Delsarte–Yudin and Cohn–Woo three-point bounds for 23 particles on the sphere S² with the Gaussian core exp(−3r²)

N = 23 classical particles lie on the unit sphere in ℝ³, and r is the chord between two. The energy E sums exp(−3r²) over all 253 pairs, and E₀ is its minimum.

Bounds are rounded outwards (lower ones down, upper ones up). The percentages that pairs and triples leave or close come from the printed bounds.

With t = x·y = 1 − r²/2, a pair has f(t) = exp(6t − 6). The zonal polynomials of S² are P₁ = t, P₂ = (3t² − 1)/2, P₃ = (5t³ − 3t)/2, P₄ = (35t⁴ − 30t² + 3)/8, P₅ = (63t⁵ − 70t³ + 15t)/8, P₆ = (231t⁶ − 315t⁴ + 105t² − 5)/16, P₇ = (429t⁷ − 693t⁵ + 315t³ − 35t)/16, … By the addition theorem, each structure factor S_k = 1 + (2/23) Σ_pairs P_k(t) is a sum of squares. For h = Σ c_k P_k,
E = 264.5 c₀ − 11.5 h(1) + Σ_pairs (f − h) + 11.5 Σ_(k≥1) c_k S_k,
so E₀ ≥ 264.5 c₀ − 11.5 h(1) if h ≤ f and c₁, c₂, … ≥ 0.

Where should h touch f? The uniform moments are ⟨t^j⟩ = 0, 1/3, 0, 1/5, 0, 1/7, 0, 1/9, … If S₁ to S_m vanished, a particle's 22 partners would have Σ t^j = 23⟨t^j⟩ − 1 = −1, 20/3, −1, 18/5, −1, 16/7, −1, 14/9, … up to j = m. Rule m, the Gauss or Radau quadrature for these sums, puts w partners at each root t of a polynomial. As f's derivatives are nonnegative, its Hermite interpolant there is an h ≤ f. Each has c_k ≥ 0, and proves E₀ ≥ 11.5 Σ w f. The last column is the rule's own 1 + Σ w P_(m+1)(t), which no real configuration can make negative. All entries are calculated from the unrounded t and w.
m | polynomial | t (w) | f(t) | lower bound | S_(m+1)
1 | 22t + 1 | −1/22 (22) | 0.001887 | 0.4 | −9.9
2 | (t + 1)(63t − 17) | −1 (5.46), 0.270 (16.54) | 6.144×10⁻⁶, 0.01251 | 2.38 | −10
3 | 57t² + 6t − 17 | −0.601 (10.86), 0.496 (11.14) | 6.721×10⁻⁵, 0.04861 | 6.23 | −6.6
4 | (t + 1)(85t² − 22t − 17) | −1 (2.39), −0.336 (11.05), 0.595 (8.57) | 6.144×10⁻⁶, 0.0003298, 0.08802 | 8.71 | −6.3
5 | 70t³ + 15t² − 36t − 3 | −0.794 (5.84), −0.082 (9.48), 0.661 (6.67) | 2.115×10⁻⁵, 0.001519, 0.1311 | 10.228 | −3.8
6 | (t + 1)(385t³ − 45t² − 165t + 9) | −1 (1.26), −0.627 (6.69), 0.054 (8.25), 0.689 (5.81) | 6.144×10⁻⁶, 5.773×10⁻⁵, 0.003430, 0.1551 | 10.683 | −2.2
7 | 245t⁴ + 140t³ − 150t² − 60t + 9 | −0.899 (2.96), −0.491 (6.21), 0.119 (7.35), 0.699 (5.48) | 1.127×10⁻⁵, 0.0001306, 0.005069, 0.1640 | 10.7800 | 1.9
At m = 8, the rule has a root outside (−1, 1). Rule 7 has S₉ = 7.0, S₁₀ = −0.90, S₁₁ = −1.7, S₁₂ = 1.4, S₁₃ = −0.024. Imposing S_k ≥ 0 up to k = 24 gives 10.7954.

For an explicit h of degree 6, round the nodes to −1, −0.6, −0.6, 0.1, 0.1, 0.7, 0.7 (doubled where h is tangent). Calculated unrounded and shown to 5 decimals, f's divided differences are
order 0: 0.00001, 0.00007, 0.00007, 0.00452, 0.00452, 0.1653, 0.1653
order 1: 0.00015, 0.00041, 0.00636, 0.0271, 0.26797, 0.99179
order 2: 0.00063, 0.0085, 0.02963, 0.40145, 1.20637
order 3: 0.00715, 0.03019, 0.28601, 1.34153
order 4: 0.02095, 0.19678, 0.81194
order 5: 0.10343, 0.47319
order 6: 0.21751
h = 0.00001 + 0.00015(t + 1) + 0.00063(t + 1)(t + 0.6) + 0.00715(t + 1)(t + 0.6)² + 0.02095(t + 1)(t + 0.6)²(t − 0.1) + 0.10343(t + 1)(t + 0.6)²(t − 0.1)² + 0.21751(t + 1)(t + 0.6)²(t − 0.1)²(t − 0.7)
= 0.00218 + 0.02013t + 0.02875t² + 0.0112t³ + 0.16909t⁴ + 0.38619t⁵ + 0.21751t⁶
= 0.07666 + 0.19236 P₁ + 0.21936 P₂ + 0.17612 P₃ + 0.10644 P₄ + 0.04904 P₅ + 0.01507 P₆.
Here f − h = (t + 1)(t + 0.6)²(t − 0.1)²(t − 0.7)² f⁽⁷⁾(ξ)/5040 ≥ 0, h(1) = 0.83505 and E₀ ≥ 10.67.

Could real particles follow rule 7? Call its shells A, B, C, D. The polynomials ℓ_a = Σ ℓ_ak P_k that are 1 on shell a and 0 on the others are 0.1028 − 0.4247 P₁ + 0.3287 P₂ − 0.6022 P₃, 0.344 − 0.1754 P₁ + 0.1821 P₂ + 1.3508 P₃, 0.2164 − 0.1949 P₁ − 1.2799 P₂ − 1.1119 P₃, 0.3368 + 0.795 P₁ + 0.7691 P₂ + 0.3633 P₃. Sums of their products would be uniform averages, so a pair in shell c, at t, would carry 23 Σ ℓ_ak ℓ_bk P_k(t)/n_k − ℓ_a(1)δ_bc − ℓ_b(1)δ_ac triangles with the other sides a and b, where n_k = 1, 3, 5, 7 counts harmonics. The table uses the unrounded t and ℓ, and takes each triangle on one of its sides.
ab on c | Gram determinant | count
AA on A | −2.876 | −0.012
AB on A | −1.649 | 0.044
AC on A | −0.437 | −0.094
AD on A | 0.025 | 2.023
BB on A | −0.722 | −0.184
BC on A | 0.042 | 3.02
BD on A | 0.079 | 3.331
CC on A | 0.138 | 4.282
CD on A | −0.46 | 0.141
DD on A | −1.662 | −0.012
BB on B | 0.042 | 1.824
BC on B | 0.562 | 1.928
BD on B | 0.367 | 1.546
CC on B | 0.717 | 1.677
CD on B | 0.175 | 2.304
DD on B | −0.696 | 0.045
CC on C | 0.961 | 1.536
CD on C | 0.503 | 1.67
DD on C | 0.126 | 1.808
DD on D | 0.218 | 2.013
The count is negative for AA on A, AC on A, BB on A and DD on A. The count is positive, although a negative determinant forbids the triangle, for AB on A, CD on A and DD on B.

For three distinct particles x, y, z let u = x·y, v = x·z, p = y·z − uv and q = (1 − u²)(1 − v²). The zonal polynomials of the azimuths about x become Q₀ = 1, Q₁ = p, Q₂ = 2p² − q, Q₃ = 4p³ − 3pq, Q₄ = 8p⁴ − 8p²q + q², Q₅ = 16p⁵ − 20p³q + 5pq², … Averaged over triples, M_k[i, j] = 21⟨u^i v^j Q_k⟩ + ⟨u^(i+j) (1 − u²)^k⟩ is positive semidefinite, by the same addition theorem, and the Gram determinant requires q ≥ p². A semidefinite program adds this up to total degree D, and interval arithmetic verifies its bound.
D | moments | nearest shells t (w) with w > 0.06, uncertified | lower bound | seconds
14 | 146 | …, −0.48 (4.7), −0.12 (0.2), −0.003 (3.8), 0.21 (4), 0.7 (5.3) | 10.7955 | 3.6
16 | 203 | …, −0.32 (0.5), −0.03 (3.3), 0.18 (4.5), 0.55 (0.3), 0.7 (5.2) | 10.8027 | 9.9
At D = 16 the partners aren't all resolved into sharp shells. Each t is a group's mean, and the rms spread about the means is 0.03.

The best of 1000 numerical descents has, numerically, the point group D3, 5 kinds of site (6 + 6 + 6 + 3 + 2) and the Delaunay coordinations 5 (×12), 6 (×11), with t from −1 to 0.750. Its verified energy gives 10.8027 ≤ E₀ ≤ 10.8617. Random positions average 21.08, so the correlation energy (the amount that the upper bound saves) is 10.22. Pairs alone leave 0.65% of the correlation energy. Triples close 0.2% of that at D = 14 and 11.0% at D = 16, leaving 0.58%.

At D = 16 the gain over pairs (uncertified) falls to 90% without q ≥ p², 88% without M₀, 16% without M₁, 32% without M₂ and 29% without M₃. It stays above 95% without any one of M₄ and M₅. These tests don't cover the other constraints. S₁ to S₁₀ are 0, 0.00015, 0, 0.00012, 0, 0.0018, 0, 3.0, 4.6, 0 in the relaxed optimum (where 0 means under 10⁻⁴) and 0, 0.00038, 0.0012, 0.0080, 0.0065, 0.034, 0.17, 3.4, 2.9, 0.82 in the trial. On the trial, the certificate's slack comes from penalized triangles (44%), M₂ (10%), the S_k (10%), M₀ (9%), M₃ (6%), M₁ (6%) and smaller terms (15%).